The monomer–dimer gas on a three-dimensional net with coordination 4 and 7

The infinite net has sites A, B and C in each cell (r₁,r₂,r₃). The bonds are A–A(1,0,0), A–B, A–B(0,1,0), A–C(1,0,0), A–C(0,0,−1), A–C(0,1,−1), B–C, B–C(0,−1,0), C–C(1,0,0) and their translates, where a bare letter means cell 0. Dimers cover bonds, no two sharing a site, with activity z = 2. Bound the pressure p = lim (ln Z)/N per site.

Bounds are rounded outwards (lower ones down, upper ones up), and the gaps between them come from the printed numbers.

By Heilmann–Lieb the matching polynomial's roots are real, with squares x ≤ 4(7 − 1) = 24. So p is the mean of g(x) = ½ ln(1 + 2x), whose derivatives alternate in sign. By Godsil, ⟨xᵏ⟩ counts closed walks of length 2k on the tree of self-avoiding paths.

From A or C, the paths of 1, 2, … steps number 7, 36, 186, 946, 4798, and the closed walks of 2, 4, … steps 7, 7² + 5×6 + 2×3 = 85, 7³ + 2×7×36 + 5×6² + 2×3² + 186 = 1231, then 19487 and 325551.
From B, the paths of 1, 2, … steps number 4, 24, 132, 656, 3372, and the closed walks of 2, 4, … steps 4, 4² + 4×6 = 40, 4³ + 2×4×24 + 4×6² + 132 = 532, then 8052 and 130956.
With ten rings of 4 bonds per cell, the mean first departs from that on the tree of all non-reversing paths at k = 4: 15702 − 8×10/3 = 47026/3.

For k = 0, 1, …, the moments mₖ = ⟨xᵏ⟩ begin 1, 6, 70, 998, 47026/3, 260686, 4502098, 239598538/3. The means of (24 − x)xᵏ begin 18, 74, 682, 24830/3, 115522, 1754366.

A Gauss, Radau or Lobatto rule replaces the spectrum by a few weighted nodes with the same moments up to order K, fixing none, one or both ends of x's range as nodes. The others are the roots of a polynomial that is orthogonal under the weight which vanishes at those ends. The rule integrates a Hermite interpolant of g, whose remainder has one sign, so rules with a node at 0 give lower bounds and the others upper bounds.
K = 1: Lobatto gives (3/4) g(0) + (1/4) g(24), so p ≥ 0.486.
   Gauss gives g(6), so p ≤ 1.283.
K = 2: Radau gives (17/35) g(0) + (18/35) g(35/3), so p ≥ 0.820.
   Radau gives (162/179) g(37/9) + (17/179) g(24) ≈ 1.0053 + 0.1848, so p ≤ 1.191.
K = 3: Lobatto gives (425/1023) g(0) + 0.5431 g(341/37) + (68/1641) g(24) ≈ 0 + 0.8057 + 0.0806, so p ≥ 0.886.
   Gauss, from the roots of x² − 17x + 32, gives 0.6970 g((17 − √161)/2) + 0.3030 g((17 + √161)/2) ≈ 0.582 + 0.519, so p ≤ 1.101.
K = 4: Radau, from the roots of 51x² − 1134x + 4747, gives 0.3187 g(0) + 0.4831 g(5.593) + 0.1982 g(16.64) ≈ 0 + 0.604 + 0.350, so p ≥ 0.954.
   Radau, from the roots of 1275x² − 18471x + 27628, gives 0.6312 g(1.694) + 0.3498 g(12.79) + 0.01899 g(24) ≈ 0.467 + 0.574 + 0.037, so p ≤ 1.078.
K = 5: Lobatto, from the roots of 82884x² − 1633467x + 5784071, gives 0.2864 g(0) + 0.4631 g(4.628) + 0.2415 g(15.08) + 0.008960 g(24) ≈ 0 + 0.539 + 0.415 + 0.017, so p ≥ 0.971.
   Gauss, from the roots of 18156x³ − 499953x² + 3326165x − 3079968, gives 0.51886 g(1.101) + 0.3431 g(8.678) + 0.13806 g(17.76) ≈ 0.3019 + 0.4992 + 0.2484, so p ≤ 1.050.

Gaps are relative to the last row's midpoint, p ≈ 1.02, and K = 9 is skipped.
K | p ≥ | p ≤ | gap/p
6 | 0.992 | 1.042 | 4.9%
7 | 0.998 | 1.031 | 3.2%
8 | 1.006 | 1.028 | 2.2%
10 | 1.0123 | 1.0215 | 0.90%
These rules and 10 exact moments took 1 s. The Mayer series begins 6 − 70 + 3992/3 − 94052/3 ≈ −30084, with growing terms. Over a range of z, K = 8 gives:
z | p ≥ | p ≤
1/2 | 0.5538 | 0.5551
1 | 0.7665 | 0.7729
2 | 1.006 | 1.028
4 | 1.265 | 1.314
8 | 1.534 | 1.624
20 | 1.899 | 2.057

The covered share of the sites is ρ = ⟨zx/(1 + zx)⟩. Its derivatives in x alternate too, and the rules without the top node are Padé approximants. These are the first few.
ρ ≤ 6z/(1 + 6z) ≤ 0.9231
ρ ≥ 18z/(3 + 35z) ≥ 0.4931
ρ ≤ (6z + 32z²)/(1 + 17z + 32z²) ≤ 0.8589
ρ ≥ (306z + 3234z²)/(51 + 1134z + 4747z²) ≥ 0.6358
ρ ≤ (108936z + 1728798z² + 3079968z³)/(18156 + 499953z + 3326165z² + 3079968z³) ≤ 0.8155
K = 10 gives 0.737 ≤ ρ ≤ 0.770. The Bethe approximation, which ignores rings, gives p ≈ 1.0150, and that is not excluded by the bounds.